Partition function of an Ising antiferromagnet on a preferential-attachment graph

Spins σ = ±1 on sites a to i have H = −ΣJσσ′ over 14 bonds.
J = −1: ac, ad, af, bc, bd, bg, bh, bi, ce, de, df, dg, gh, hi
Bound ln Z at kT = 2.

Bounds are rounded outwards (lower ones down, upper ones up), and the gaps between them come from the printed numbers.

As a trial state, keep only the tree ac, bc, ce, de, df, dg, gh, hi. Correlations multiply along it, with t = tanh(1/2) = 0.4621, so the other bonds' J⟨σσ⟩ are: ad via ce, t³; af via ced, −t⁴; bd via ce, t³; bg via ced, −t⁴; bh via cedg, t⁵; bi via cedgh, −t⁶. Gibbs–Bogoliubov adds (2t³ − 2t⁴ + t⁵ − t⁶)/T to 9 ln 2 + 8 ln cosh(1/2), so ln Z ≥ 7.257. Retuning the tree's correlations gives 7.288, with de moving most, to −0.63.

If a random tree contains each bond with probability ρ, then H is the mean of tree models with couplings J/ρ, and convexity bounds ln Z from above. With the two trees
ad, bc, bd, bh, de, df, gh, hi
ac, af, bc, bg, bi, ce, dg, gh
equally likely, ln Z ≤ 9 ln 2 + 6 ln cosh(1) + 2 ln cosh(1/2) ≤ 9.082. Over all 584 spanning trees, ρ is the effective resistance: it runs from 265/584 on bg to 377/584 on ce. That gives 8.998.

Any n sites can hold Σρ ≤ n − 1, and within that limit the best ρ evens out |J|/ρ. The densest part is the whole graph, with Σ|J| = 14 for eight tree bonds. So ln Z ≤ 9 ln 2 + 8 ln cosh(7/8) ≤ 8.975, whatever the signs.

Splitting Z by the relative signs of some spins merges them into one, which feels the sum of their fields. Each line bounds one branch's ln Z with its own best ρ, after any constant ΣJσσ′/T among the merged spins.
b = g: field −c − 2d − 2h − i; −1/2 + 8 ln 2 + 3 ln cosh(1) + 4 ln cosh(7/8) ≤ 7.715
b = −g: field −c − i; 1/2 + 8 ln 2 + 4 ln cosh(3/4) + 3 ln cosh(1/2) ≤ 7.439
b = g = h: field −c − 2d − 2i; −3/2 + 7 ln 2 + 2 ln cosh(1) + 4 ln cosh(7/8) ≤ 5.588
b = g = −h: field −c − 2d; 1/2 + 7 ln 2 + ln cosh(1) + 4 ln cosh(7/8) ≤ 7.155
b = −g = h: field −c − 2i; 1/2 + 7 ln 2 + ln cosh(1) + 4 ln cosh(3/4) + ln cosh(1/2) ≤ 6.939
b = −g = −h: field −c; 1/2 + 7 ln 2 + 4 ln cosh(3/4) + ln cosh(1/2) ≤ 6.506
b = g = h = a: field −2c − 3d − f − 2i; −3/2 + 6 ln 2 + ln cosh(3/2) + 4 ln cosh(1) ≤ 5.250
b = g = h = −a: field −d + f − 2i; −3/2 + 6 ln 2 + ln cosh(1) + 2 ln cosh(3/4) + 2 ln cosh(1/2) ≤ 3.850
b = g = −h = a: field −2c − 3d − f; 1/2 + 6 ln 2 + ln cosh(3/2) + 3 ln cosh(1) ≤ 6.816
b = g = −h = −a: field −d + f; 1/2 + 6 ln 2 + 2 ln cosh(3/4) + 2 ln cosh(1/2) ≤ 5.416
b = −g = h = a: field −2c − d − f − 2i; 1/2 + 6 ln 2 + 2 ln cosh(1) + 3 ln cosh(5/6) ≤ 6.467
b = −g = h = −a: field d + f − 2i; 1/2 + 6 ln 2 + ln cosh(1) + 2 ln cosh(3/4) + 2 ln cosh(1/2) ≤ 5.850
b = −g = −h = a: field −2c − d − f; 1/2 + 6 ln 2 + ln cosh(1) + 3 ln cosh(5/6) ≤ 6.033
b = −g = −h = −a: field d + f; 1/2 + 6 ln 2 + 2 ln cosh(3/4) + 2 ln cosh(1/2) ≤ 5.416
The table sums Z over these branches and those of further splits, giving each its own retuned tree for the lower bound. The spins are picked greedily for the upper bound, in an untimed search. Gaps are relative to ln Z − 9 ln 2, which by enumeration is 1.410.
spins merged | ln Z ≥ | ln Z ≤ | gap | time
bg | 7.474 | 8.280 | 57% | 0.07 s
bgh | 7.498 | 8.086 | 42% | 0.1 s
bgha | 7.565 | 8.009 | 31% | 0.2 s
bghaf | 7.630 | 7.679 | 3.5% | 0.1 s
bghafe | 7.647 | 7.648 | 0.071% | 0.04 s

Of four rings of 3 bonds, all are frustrated; of five rings of 4 bonds, none is frustrated. Enumeration gives the levels −8 (×12), −6 (×26), −4 (×60), −2 (×118), … and ln Z = 7.648. Bethe's choice ρ = 1 gives 7.920, which the bounds already show to be too high. At other temperatures, without branching, ln Z is bounded as follows.
T | tree ≥ | exact | reweighted ≤
8 | 6.30 | 6.34 | 6.43
4 | 6.49 | 6.63 | 6.99
1 | 10.44 | 10.83 | 14.94
1/2 | 18.12 | 18.53 | 28.71